A one-dimensional cluster A₄B₂ with contact forces

The real line holds four bosons A of mass 2 and two bosons B of mass 5. H = Σpᵢ²/2mᵢ + Σgᵢⱼδ(xᵢ − xⱼ) over 15 pairs (ħ = 1), where g(AA) = −4, g(AB) = −1 and g(BB) = 2. Is A₄B₂ stable, and where is the bottom E of its spectrum?

Decimal bounds, including those on the margin of stability, are rounded outwards (lower ones down, upper ones up). Percentages come from the printed bounds.

A pair of reduced mass μ has the cusp exp(−κ|x|), with κ = −μg: κ(AA) = 4 × 1 = 4, κ(AB) = 1 × 10/7 = 10/7 and κ(BB) = −2 × 5/2 = −5. So A₂ is bound at −½ × 4 × 4 = −8 and AB is bound at −½ × 10/7 × 1 = −5/7.

Hall–Post: the internal kinetic energy is the sum of the pairs' relative ones with weights (mᵢ + mⱼ)/18, and each weight divides that pair's energy. Dropping the BB repulsion leaves E ≥ −6 × 8/(2/9) − 8 × (5/7)/(7/18) = −11304/49 ≥ −230.6939.

Barta: E is at least the least Hψ/ψ of any positive ψ. The product ψ of the 15 cusps cancels every δ, and decays in each gap at the rate a = Σκ of the pairs spanning it. With vᵢ = −∂ᵢ ln ψ/mᵢ, the nine orderings up to reflection have
ordering | a | v | Hψ/ψ = −Σ½mv² | probability
AAAABB | 104/7, 152/7, 144/7, 80/7, 5/7 | −52/7, −24/7, 4/7, 32/7, 15/7, 1/7 | −4885/49 | 0.0405
AAABAB | 104/7, 152/7, 144/7, 89/7, 5/7 | −52/7, −24/7, 4/7, 11/7, 6, 1/7 | −5365/49 | 0.0364
AAABBA | 104/7, 152/7, 144/7, 89/7, 104/7 | −52/7, −24/7, 4/7, 11/7, −3/7, 52/7 | −6325/49 | 0.0017
AABAAB | 104/7, 152/7, 117/7, 89/7, 5/7 | −52/7, −24/7, 1, 2, 6, 1/7 | −5365/49 | 0.0448
AABABA | 104/7, 152/7, 117/7, 89/7, 104/7 | −52/7, −24/7, 1, 2, −3/7, 52/7 | −6325/49 | 0.0022
AABBAA | 104/7, 152/7, 117/7, 152/7, 104/7 | −52/7, −24/7, 1, −1, 24/7, 52/7 | −6805/49 | 0.0006
ABAAAB | 104/7, 89/7, 117/7, 89/7, 5/7 | −52/7, 3/7, −2, 2, 6, 1/7 | −4885/49 | 0.0765
ABAABA | 104/7, 89/7, 117/7, 89/7, 104/7 | −52/7, 3/7, −2, 2, −3/7, 52/7 | −835/7 | 0.0018
BAAAAB | 5/7, 89/7, 117/7, 89/7, 5/7 | −1/7, −6, −2, 2, 6, 1/7 | −3925/49 | 0.7955
The least value, in AABBAA, proves E ≥ −6805/49 ≥ −138.8776. The probabilities go as 1/Πa, halved for AABBAA, ABAABA and BAAAAB with no separate mirror image, and averaging with their unrounded values gives E ≤ −85.0795.

The v need not be a gradient. Squaring ∂ᵢ + mᵢvᵢ proves E ≥ −max Σ½mv² whenever the separation speeds of two neighbours, before and after their exchange, add up to at least −2g: 8 for AA, 2 for AB and −4 for BB. The optimum rounds to this, with v reversed and negated in mirror images.
ordering | v | Σ½mv²
AAAABB | −7.48, −3.48, 0.52, 4.52, 2.19, 0.19 | 100.8421
AAABAB | −7.47, −3.47, 0.53, 0.89, 5.22, 1.17 | 100.7736
AAABBA | −7.07, −3.07, 0.93, 1.7, −0.3, 5.75 | 100.7872
AABAAB | −7.22, −3.22, −0.09, 1.55, 5.55, 1.42 | 100.76305
AABABA | −6.93, −2.93, 0.48, 1.71, 0.24, 6.37 | 100.8308
AABBAA | −6.47, −2.47, 1, −1, 2.47, 6.47 | 100.9236
ABAAAB | −7.01, −1.05, −2.18, 1.82, 5.82, 1.67 | 100.8058
ABAABA | −6.74, −0.59, −2, 2, 0.59, 6.74 | 100.5957
BAAAAB | −2.04, −6, −2, 2, 6, 2.04 | 100.808
In AAAABB, for instance, AA has 2 × 4 = 8, AB has −2.33 + 4.33 = 2 with AAABAB and BB has 2 × (−2) = −4. Hence E ≥ −100.9236.

For an upper bound, let the rate in a gap depend freely on the two groups that it separates: a = 14.5 for A–A₃B₂, 6.2 for B–A₄B, 21.8 for A₂–A₂B₂, 17.4 for AB–A₃B, 14.1 for B₂–A₄, 21.7 for A₃–AB₂ and 21.2 for A₂B–A₂B.
ordering | probability | v | Σ½mv² | contacts Σga
AAAABB | 0.1678 | −7.25, −3.65, 0.05, 3.8, 1.58, 1.24 | 90.41 | −58 − 87.2 − 86.8 − 14.1 + 12.4 = −233.7
AAABAB | 0.1360 | −7.25, −3.65, 0.05, 0.86, 5.6, 1.24 | 102.9 | −58 − 87.2 − 21.7 − 17.4 − 6.2 = −190.5
AAABBA | 0.0581 | −7.25, −3.65, 0.05, 0.86, 0.58, 7.25 | 121.1 | −58 − 87.2 − 21.7 + 34.8 − 14.5 = −146.6
AABAAB | 0.1392 | −7.25, −3.65, 0.12, 1.9, 5.6, 1.24 | 104.7 | −58 − 21.8 − 21.2 − 69.6 − 6.2 = −176.8
AABABA | 0.0595 | −7.25, −3.65, 0.12, 1.9, 0.58, 7.25 | 122.9 | −58 − 21.8 − 21.2 − 17.4 − 14.5 = −132.9
AABBAA | 0.0238 | −7.25, −3.65, 0.12, −0.12, 3.65, 7.25 | 131.8 | −58 − 21.8 + 42.4 − 21.8 − 58 = −117.2
ABAAAB | 0.1744 | −7.25, −0.58, −1.9, 1.9, 5.6, 1.24 | 95.83 | −14.5 − 17.4 − 84.8 − 69.6 − 6.2 = −192.5
ABAABA | 0.0373 | −7.25, −0.58, −1.9, 1.9, 0.58, 7.25 | 114.0 | −14.5 − 17.4 − 84.8 − 17.4 − 14.5 = −148.6
BAAAAB | 0.2039 | −1.24, −5.6, −1.9, 1.9, 5.6, 1.24 | 77.63 | −6.2 − 69.6 − 84.8 − 69.6 − 6.2 = −236.4
The unrounded entries give E ≤ −98.2337, and sums of 3, 8 and 24 such functions, which lack in–out correlation between identical particles, give −98.6043, −98.9248 and −99.1138 (1.2 s).

Against E ≤ −99.1138, relative gaps are 133% for Hall–Post, 40% for Barta and 1.7% for the unrounded v, whose bound is −100.7966 (30 ms). Dropping the BB repulsion lowers that to −106.090. Uncertified, the optimum's multipliers (and the trial state) give probability 0.205 (0.179) to AAAABB, 0.157 (0.171) to ABAAAB and 0.108 (0.166) to BAAAAB, the trial state's three likeliest orderings, while ⟨δ⟩ is 7.01 (6.96) for AA, 4.52 (4.38) for AB and 1.35 (2.18) for BB.

The same bound on the fragments gives thresholds of at least −92.6501 for B + A₄B, −80 for B₂ + A₄, at least −43.5831 for A + A₃B₂, at least −39.7194 for AB + A₃B, at least −33.5048 for A₃ + AB₂, at least −22.0614 for A₂B + A₂B and at least −21.3604 for A₂ + A₂B₂. So A₄B₂ is stable, by at least 6.4637, or about 6.5% of |E|.